Handy–Bessis bounds for a superconducting island with Josephson energy 8 sin φ − 20 cos 2φ + 20 sin 2φ

A superconducting island has H = 4n² + V in units of its charging energy e²/2C, with V = 8 sin φ − 20 cos 2φ + 20 sin 2φ. The phase φ has period 2π, and n = −i d/dφ counts Cooper pairs, with no cut-off. V has a local minimum of −31.6 at φ ≈ −0.456; a local minimum of −25.5 at φ ≈ 2.82; a local maximum of 20.9 at φ ≈ −1.99; a local maximum of 35.7 at φ ≈ 1.20. Bound the lowest level, E₀.

Bounds, including derived ones, are rounded outwards (lower ones down, upper ones up). Widths come from the printed numbers.

The lowest state has no node, so cₜ = ∫ψ cos tφ dφ and sₜ = ∫ψ sin tφ dφ are the moments of a positive measure. For a test function h, (H − E)h = R with
  R = −4h″ + (8 sin φ − 20 cos 2φ + 20 sin 2φ − E)h.
At E = E₀, ∫Rψ dφ = 0. Taking h = cos tφ and sin tφ gives
  −10cₜ₊₂ + [4t² − E]cₜ − 10cₜ₋₂ + 10sₜ₊₂ + 4sₜ₊₁ − 4sₜ₋₁ − 10sₜ₋₂ = 0
  −10cₜ₊₂ − 4cₜ₊₁ + 4cₜ₋₁ + 10cₜ₋₂ − 10sₜ₊₂ + [4t² − E]sₜ − 10sₜ₋₂ = 0
With c₀ = 1, in terms of E, c₁, s₁ and c₂,
  s₂ = 0.05E − 0.4s₁ + c₂
  s₃ = 0.2 − 0.01E + 0.8c₁ + 0.05Ec₁ + 0.28s₁ − 0.05Es₁ − 0.4c₂
  c₃ = 0.2 + 0.01E + 0.2c₁ − 0.05Ec₁ + 1.12s₁ − 0.05Es₁
  s₄ = (368 + 16E − E² − 160s₁ + 16Es₁ + 32c₂)/400
  c₄ = (72E − 5E² + 640c₁ + 40Ec₁ − 1376s₁ + 40Es₁ + 3040c₂ − 200Ec₂)/2000

Their Toeplitz matrix must be positive. Where that fails, some h has R > 0, which the integral above forbids at E₀. At E = −24,
  h = 4 − 3 cos φ + 2 sin φ + cos 2φ − 2 sin 2φ
  h″ = 3 cos φ − 2 sin φ − 4 cos 2φ + 8 sin 2φ
  R = 74 − 42 cos φ + 74 sin φ − 48 cos 2φ − 12 sin 2φ + 18 cos 3φ − 46 sin 3φ + 10 cos 4φ + 30 sin 4φ
R is positive, with minimum 0.76 at φ ≈ −0.414. As h > 0 too, the local energy E + R/h exceeds E, and E₀ > −24 (Barta).
At E = −19,
  h = 680 − 500 cos φ + 150 sin φ + 450 cos 2φ − 400 sin 2φ − 100 cos 3φ + 100 sin 3φ − cos 4φ − 100 sin 4φ
  h″ = 500 cos φ − 150 sin φ − 1800 cos 2φ + 1600 sin 2φ + 900 cos 3φ − 900 sin 3φ + 16 cos 4φ + 1600 sin 4φ
  R = 5020 − 4600 cos φ + 3590 sin φ + 960 cos 2φ − 990 sin 2φ − 800 cos 3φ + 804 sin 3φ − 983 cos 4φ − 200 sin 4φ + 400 cos 5φ − 2004 sin 5φ + 1010 cos 6φ + 990 sin 6φ
R is positive, with minimum 84 at φ ≈ −0.513. Also h > 0, so E₀ > −19.
At E = −10,
  h = −600 − 500 cos φ + 400 sin φ − 400 cos 2φ + 550 sin 2φ + 200 sin 3φ − cos 4φ + 100 sin 4φ
  h″ = 500 cos φ − 400 sin φ + 1600 cos 2φ − 2200 sin 2φ − 1800 sin 3φ + 16 cos 4φ − 1600 sin 4φ
  R = 5100 + 6200 cos φ − 600 sin φ + 1810 cos 2φ − 690 sin 2φ − 800 cos 3φ − 1396 sin 3φ − 2374 cos 4φ − 2100 sin 4φ − 2400 cos 5φ − 2004 sin 5φ − 990 cos 6φ − 1010 sin 6φ
R is positive, with minimum 330 at φ ≈ 2.49. Here h changes sign at φ ≈ 0.753 and 1.57. Kept only where h < 0, so that hR < 0, the test function is a trial state of energy below E, so E₀ < −10.
The table has the best bounds found as more moments are used, each with an exactly checked h. Diagonalization guides the search for E. The interval's width is relative to the first excitation energy, E₁ − E₀ ≈ 5.64.

moments up to | matrix size | E₀ | width | seconds
harmonic 2 | 3 | [−31.7, 36.0] | 12 | 0.02
harmonic 4 | 5 | [−22.2, 2.2] | 4.3 | 0.03
harmonic 6 | 7 | [−18.5, −11.5] | 1.2 | 0.04
harmonic 8 | 9 | [−17.58, −17.27] | 0.055 | 0.06
harmonic 10 | 11 | [−17.446, −17.429] | 0.0030 | 0.09
harmonic 12 | 13 | [−17.43793, −17.43728] | 1.2×10⁻⁴ | 0.1
harmonic 14 | 15 | [−17.437611, −17.437593] | 3.2×10⁻⁶ | 0.2
harmonic 16 | 17 | [−17.43760255, −17.43760220] | 6.2×10⁻⁸ | 0.2

Let E* be the lowest level for V = 8 sin φ − 20 cos 2φ + 10 sin 2φ. With test functions h,
  R = −4h″ + (8 sin φ − 20 cos 2φ + 10 sin 2φ − E)h
  −10cₜ₊₂ + [4t² − E]cₜ − 10cₜ₋₂ + 5sₜ₊₂ + 4sₜ₊₁ − 4sₜ₋₁ − 5sₜ₋₂ = 0
  −5cₜ₊₂ − 4cₜ₊₁ + 4cₜ₋₁ + 5cₜ₋₂ − 10sₜ₊₂ + [4t² − E]sₜ − 10sₜ₋₂ = 0
  s₂ = 0.1E − 0.8s₁ + 2c₂
  s₃ = 0.32 − 0.016E + 0.64c₁ + 0.04Ec₁ + 1.048s₁ − 0.08Es₁ − 0.64c₂
  c₃ = 0.16 + 0.032E − 0.28c₁ − 0.08Ec₁ + 0.704s₁ − 0.04Es₁ + 0.48c₂
At E = −18,
  h = 2.8 − 2 cos φ + sin φ + cos 2φ − sin 2φ
  h″ = 2 cos φ − sin φ − 4 cos 2φ + 4 sin 2φ
  R = 39.4 − 23 cos φ + 40.4 sin φ − 26 cos 2φ − 14 sin 2φ + 19 cos 3φ − 16 sin 3φ − 5 cos 4φ + 15 sin 4φ
R is positive, with minimum 0.45 at φ ≈ −0.277. Also h > 0, so E* > −18.
Moments up to harmonic 16 put E* in [−12.17658136, −12.17658124], and E* − E₀ in [5.26102084, 5.26102131].